A ladder of bounds on the lowest ¹A₁, ³A₁ and ³B₂ levels of Li₃⁷⁺ (isosceles triangle with apex angle 30°, R = 0.8 bohr)

Two electrons move in the continuum around fixed nuclei: Li(1) and Li(3) are each a distance R from Li(2), at an angle of 30°, where R = 0.8. In atomic units Ĥ = h₁ + h₂ + 1/r₁₂, with h = −∇²/2 − 3/r_Li(1) − 3/r_Li(2) − 3/r_Li(3). Energies omit the nuclear repulsion, 9/0.4141 + 2·9/0.8 ≈ 44.23. The point group is C2v, with Li(1) at (0, 0.21, −0.26), Li(2) at (0, 0, 0.52) and Li(3) at (0, −0.21, −0.26). In each of the sectors ¹A₁ (totally symmetric), ³A₁ and ³B₂ (transforming like y), the levels are E₀ ≤ E₁ ≤ …, with each multiplet counted once. Enclose E₀.

Bounds are rounded outwards (lower ones and ρ down, upper ones up). Percentage gaps come from the printed numbers.

The simplest bound unites the centres. With the hydrogen-like g_A = −∇²/2 − 9/r_A, h = (1/3)g_Li(1) + (1/3)g_Li(2) + (1/3)g_Li(3), so dropping the repulsion and filling each g's shells gives at least −81 for singlets (1s²) and −50.625 for triplets (1s 2s). The states of h below −1.86 are counted by the eigenvalues above 1 of its Birman–Schwinger kernel. Expanding that in 1950 Sturmians, with a bound on the rest, shows that eigenvalue number 31 is at most 0.968, so there are only 30: 13×a₁ + 7×b₂ + 7×b₁ + 3×a₂. Gaussian orbitals |i⟩ approximate those, and 4×a₁ + 2×b₂ + 2×b₁ + a₂ more allow for correlation. Bounds on their residuals prove h ≥ Σ eᵢ|i⟩⟨i| − 1.86(1 − P), where P projects on all 39. These are the main ones used below, with their radius about the centre of charge, their mean inverse distance from each kind of centre (which shows where they sit) and their e:

orbital | √⟨r²⟩ | ⟨1/r_Li(1)⟩ | ⟨1/r_Li(2)⟩ | e
1a₁ | 0.465 | 3.15 | 1.52 | −16.179
2a₁ | 0.673 | 1.57 | 3.14 | −10.811
1b₂ | 0.716 | 2.13 | 1.20 | −8.722
3a₁ | 1.2 | 1.26 | 0.89 | −6.089
4a₁ | 1.1 | 1.14 | 1.28 | −5.058
2b₂ | 1.2 | 1.08 | 1.13 | −4.816
5a₁ | 1.6 | 0.81 | 1.06 | −4.438
3b₂ | 1.7 | 0.89 | 0.67 | −3.972

¹A₁ has 17·18/2 (a₁⊗a₁) + 9·10/2 (b₂⊗b₂) + 9·10/2 (b₁⊗b₁) + 4·5/2 (a₂⊗a₂) = 253 configurations. ³A₁ has 17·16/2 (a₁⊗a₁) + 9·8/2 (b₂⊗b₂) + 9·8/2 (b₁⊗b₁) + 4·3/2 (a₂⊗a₂) = 214 configurations. ³B₂ has 17·9 (a₁⊗b₂) + 9·4 (b₁⊗a₂) = 189 configurations. Without repulsion a configuration has its bare energy, the sum of its e. A state with an electron outside P is only known to lie above −16.179 − 1.86 = −18.039, a ceiling on every bound from these orbitals. Bazley's projection restores part of the repulsion: by Cauchy–Schwarz, 1/r₁₂ is at least the operator that is (Q r₁₂ Q)⁻¹ on a set Q of configurations and 0 elsewhere, so that replacement lowers every level.

Alone in Q, a configuration is lifted by 1/⟨r₁₂⟩, which is less than its true ⟨1/r₁₂⟩, while the others stay at their bare energies. The lowest few are:

sector | configuration | bare | ⟨r₁₂⟩ | bare + 1/⟨r₁₂⟩ | ⟨1/r₁₂⟩
¹A₁ | (1a₁)² | −16.179 − 16.179 = −32.358 | 0.5572 | −30.56 | 2.37
¹A₁ | 1a₁ 2a₁ | −16.179 − 10.811 = −26.990 | 0.7377 | −25.63 | 1.81
¹A₁ | 1a₁ 3a₁ | −16.179 − 6.089 = −22.268 | 1.099 | −21.36 | 1.27
¹A₁ | (2a₁)² | −10.811 − 10.811 = −21.622 | 0.7331 | −20.26 | 1.94
³A₁ | 1a₁ 2a₁ | −16.179 − 10.811 = −26.990 | 0.9013 | −25.88 | 1.26
³A₁ | 1a₁ 3a₁ | −16.179 − 6.089 = −22.268 | 1.135 | −21.39 | 1.04
³A₁ | 1a₁ 4a₁ | −16.179 − 5.058 = −21.237 | 1.125 | −20.35 | 1.06
³A₁ | 1a₁ 5a₁ | −16.179 − 4.438 = −20.617 | 1.587 | −19.99 | 0.751
³B₂ | 1a₁ 1b₂ | −16.179 − 8.722 = −24.901 | 0.8389 | −23.71 | 1.40
³B₂ | 1a₁ 2b₂ | −16.179 − 4.816 = −20.995 | 1.246 | −20.19 | 0.962
³B₂ | 1a₁ 3b₂ | −16.179 − 3.972 = −20.151 | 1.576 | −19.52 | 0.769
³B₂ | 2a₁ 1b₂ | −10.811 − 8.722 = −19.533 | 0.9733 | −18.51 | 1.19

With Q made of all configurations of the lowest orbitals (26 s in all), each sector's first two levels are bounded as follows:

orbitals | size of Q in ¹A₁ | E₀ ≥ | E₁ ≥ | size of Q in ³A₁ | E₀ ≥ | E₁ ≥ | size of Q in ³B₂ | E₀ ≥ | E₁ ≥
1 | 1 | −30.564 | −26.990 | 0 | −26.990 | −22.268 | 0 | −24.901 | −20.995
2 | 3 | −30.514 | −25.568 | 1 | −25.881 | −22.268 | 0 | −24.901 | −20.995
3 | 4 | −30.487 | −25.567 | 1 | −25.881 | −22.268 | 2 | −23.706 | −20.995
4 | 5 | −30.479 | −25.567 | 1 | −25.881 | −22.268 | 2 | −23.706 | −20.995
6 | 12 | −30.433 | −25.548 | 6 | −25.852 | −21.381 | 4 | −23.685 | −20.995
9 | 21 | −30.421 | −25.500 | 12 | −25.834 | −21.374 | 10 | −23.670 | −20.176
13 | 34 | −30.412 | −25.499 | 21 | −25.833 | −21.368 | 21 | −23.649 | −20.175
30 | 153 | −30.388 | −25.478 | 123 | −25.819 | −21.331 | 112 | −23.632 | −20.143
34 | 187 | −30.368 | −25.438 | 153 | −25.807 | −21.328 | 144 | −23.622 | −20.110
39 | 253 | −30.241 | −25.352 | 214 | −25.768 | −21.283 | 189 | −23.565 | −20.101

For a normalized ψ of K symmetrized correlated Gaussians, λ = ⟨Ĥ⟩ is an upper bound and r = (Ĥ − λ)ψ is the residual. If λ < ρ ≤ E₁, then (Ĥ − E₀)(Ĥ − ρ) ≥ 0, which gives Temple's E₀ ≥ λ − ‖r‖²/(ρ − λ). Even with half its kinetic energy, h is certified to stay above −23. So with T the electrons' kinetic energy and any s > 0, Ĥ + c ≥ (T + s)/2 for c = 46 + s/2. Dividing the product by Ĥ + c discounts the residual's short wavelengths, and gives the weighted bound E₀ ≥ λ − μ(ρ + c)/(ρ − λ) for a certified μ ≥ 2⟨r|(T + s)⁻¹|r⟩. Both norms are rounded up far enough to cover the rounding of λ.

¹A₁ has ρ = −25.352, s = 10 and c = 51:

K | λ | ‖r‖² | μ | Temple's bound | weighted bound | seconds
4 | −29.948 | 52.6 | 0.276 | −41.4 | −31.489 | 0.4
8 | −30.038 | 38.8 | 0.113 | −38.32 | −30.657 | 0.8
16 | −30.079 | 15.7 | 0.0235 | −33.41 | −30.207 | 1.3
32 | −30.0885 | 9.22 | 0.00402 | −32.04 | −30.1103 | 2.3
64 | −30.08995 | 3.80 | 0.000413 | −30.892 | −30.09219 | 5.9
128 | −30.090088 | 1.21 | 6.13×10⁻⁵ | −30.346 | −30.090420 | 14
256 | −30.0901080 | 0.599 | 6.20×10⁻⁶ | −30.217 | −30.0901416 | 61

In the last row ρ − λ = 4.7381080, so the weighted bound subtracts 6.20×10⁻⁶·25.648/4.7381080 ≤ 0.0000336.

³A₁ has ρ = −21.283, s = 10 and c = 51:

K | λ | ‖r‖² | μ | Temple's bound | weighted bound | seconds
4 | −25.494 | 59.0 | 0.398 | −39.6 | −28.303 | 0.2
8 | −25.672 | 38.6 | 0.133 | −34.47 | −26.573 | 0.4
16 | −25.729 | 22.7 | 0.0267 | −30.84 | −25.908 | 0.8
32 | −25.7386 | 11.8 | 0.00444 | −28.39 | −25.7683 | 2.1
64 | −25.74029 | 4.15 | 0.000484 | −26.672 | −25.74352 | 5.5
128 | −25.740463 | 1.64 | 6.76×10⁻⁵ | −26.109 | −25.740914 | 17
256 | −25.7404828 | 0.769 | 1.20×10⁻⁵ | −25.914 | −25.7405629 | 63

In the last row ρ − λ = 4.4574828, so the weighted bound subtracts 1.20×10⁻⁵·29.717/4.4574828 ≤ 0.0000801.

³B₂ has ρ = −20.101, s = 10 and c = 51:

K | λ | ‖r‖² | μ | Temple's bound | weighted bound | seconds
4 | −23.271 | 46.1 | 0.372 | −37.9 | −26.898 | 0.2
8 | −23.457 | 34.4 | 0.151 | −33.8 | −24.848 | 0.5
16 | −23.518 | 20.6 | 0.0289 | −29.55 | −23.780 | 1.1
32 | −23.5290 | 9.56 | 0.00557 | −26.32 | −23.5793 | 2.3
64 | −23.53109 | 4.52 | 0.00102 | −24.85 | −23.54028 | 5.8
128 | −23.53144 | 2.03 | 0.000132 | −24.124 | −23.53263 | 18
256 | −23.531484 | 0.926 | 2.11×10⁻⁵ | −23.802 | −23.531675 | 63

In the last row ρ − λ = 3.430484, so the weighted bound subtracts 2.11×10⁻⁵·30.899/3.430484 ≤ 0.000191.

Here are the lower bounds together. In brackets is each one's gap to the best upper bound, relative to the ionization energy (the ion's ground energy, from a separate trial function, less this level's upper bound: −16.173 + 30.090 = 13.917 for ¹A₁, −16.173 + 25.740 = 9.567 for ³A₁, −16.173 + 23.531 = 7.358 for ³B₂).

method | ¹A₁ | ³A₁ | ³B₂
united centres | −81 (366%) | −50.625 (260%) | −50.625 (368%)
bare | −32.358 (16%) | −26.990 (13%) | −24.901 (19%)
Bazley, one configuration | −30.564 (3.4%) | −25.881 (1.5%) | −23.709 (2.4%)
Bazley, 39 orbitals | −30.241 (1.1%) | −25.768 (0.29%) | −23.565 (0.46%)
Temple | −30.217 (0.91%) | −25.914 (1.8%) | −23.802 (3.7%)
weighted | −30.0901416 (0.00024%) | −25.7405629 (0.00084%) | −23.531675 (0.0026%)
E₀ ∈ | [−30.0901416, −30.0901080] | [−25.7405629, −25.7404828] | [−23.531675, −23.531484]

³A₁ − ¹A₁ is in [4.3495451, 4.3496588], and the first row whose bound on ³A₁ proves that order is "bare". ³B₂ − ¹A₁ is in [6.5584330, 6.5586576], and the first row whose bound on ³B₂ proves that order is "bare". Adding at least 44.233 for the centres puts ¹A₁ above 14.142, at least 23.142 above separated ground-state Li²⁺ + Li²⁺ + Li³⁺ (−9/2 − 9/2 = −9). Adding at least 44.233 for the centres puts ³A₁ above 18.492, at least 27.492 above separated ground-state Li²⁺ + Li²⁺ + Li³⁺. The lowest triplet is ³A₁, as the same methods give ³B₂ ≥ −23.531675, ³B₁ ≥ −22.356 and ³A₂ ≥ −19.499. The last trial functions have these means, which are not bounds (Σ runs over the electrons, and equivalent centres are averaged):

state | kinetic energy | r₁₂ | 1/r₁₂ | Σ1/r_Li(1) | Σ1/r_Li(2)
¹A₁ | 13.300 | 0.608 | 2.143 | 6.004 | 3.169
³A₁ | 14.882 | 0.927 | 1.219 | 4.659 | 4.629
³B₂ | 13.940 | 0.882 | 1.326 | 5.105 | 2.721